Counting the bound states of a sech-type well on the line

A particle on the line has H = −d²/dx² + V with V = −sech²x − 4 sech⁴x (ħ²/2m = 1). How many levels E₀ < E₁ < … lie below the continuum among even states? Also enclose the highest of them.

Bounds are rounded outwards (lower ones down, upper ones up). Gaps and percentages come from the rounded numbers as printed.

All levels below are those among even states. Put y = sech²x ∈ (0, 1], so that y′ = −2y tanh x, tanh²x = 1 − y and V = −y − 4y². The continuum starts at 0, which is also the min–max value of any level that doesn't exist.

The Pöschl–Teller potential V₀ = −6y has levels eₙ = −(2 − 2n)² for n < 1, and a continuum from 0. Since
  V − V₀ = 5y − 4y² = y(5 − 4y) ≥ 0
min–max gives E₁ ≥ 0. So there is at most one level among even states.

The state ψ = (sech x)^a has ⟨yⁿ⁺¹⟩/⟨yⁿ⟩ = 2(a + n)/(2a + 2n + 1), and kinetic energy a²/(2a + 1). So ⟨H⟩ = a²/(2a + 1) − 2a/(2a + 1) − 16a(a + 1)/((2a + 1)(2a + 3)), which has a minimum near a = 2.01, and a = 2 gives E₀ ≤ 4/5 − 4/5 − 96/35 = −96/35 < −2.7428. That is below 0, so the count among even states is exactly one.

For real W(x), integrating ‖ψ′ + Wψ‖² by parts gives H = A†A + U, with A = d/dx + W and U = V + W′ − W². As A†A ≥ 0, E₀ ≥ inf U, and a number lies under U if the difference can be written with no negative term. With W = a tanh x, U = −a² + (a² + a − 1)y − 4y², and inf U is largest near a = 1.79. For W = (7/4) tanh x,
  W′ = 7y/4 and W² = 49/16 − 49y/16
  U = −49/16 + 61y/16 − 4y²
  U + 13/4 = 3/16 + 61y/16 − 4y² = (1 − y)(3/16 + 4y) ≥ 0
so E₀ ≥ −13/4 = −3.25.

So −3.2500 ≤ E₀ ≤ −2.7428, a gap of 18% of its binding energy. Numerically (uncertified) E₀ ≈ −2.74667. On the same scale the lower bound misses it by 18%, and the upper by 0.14%.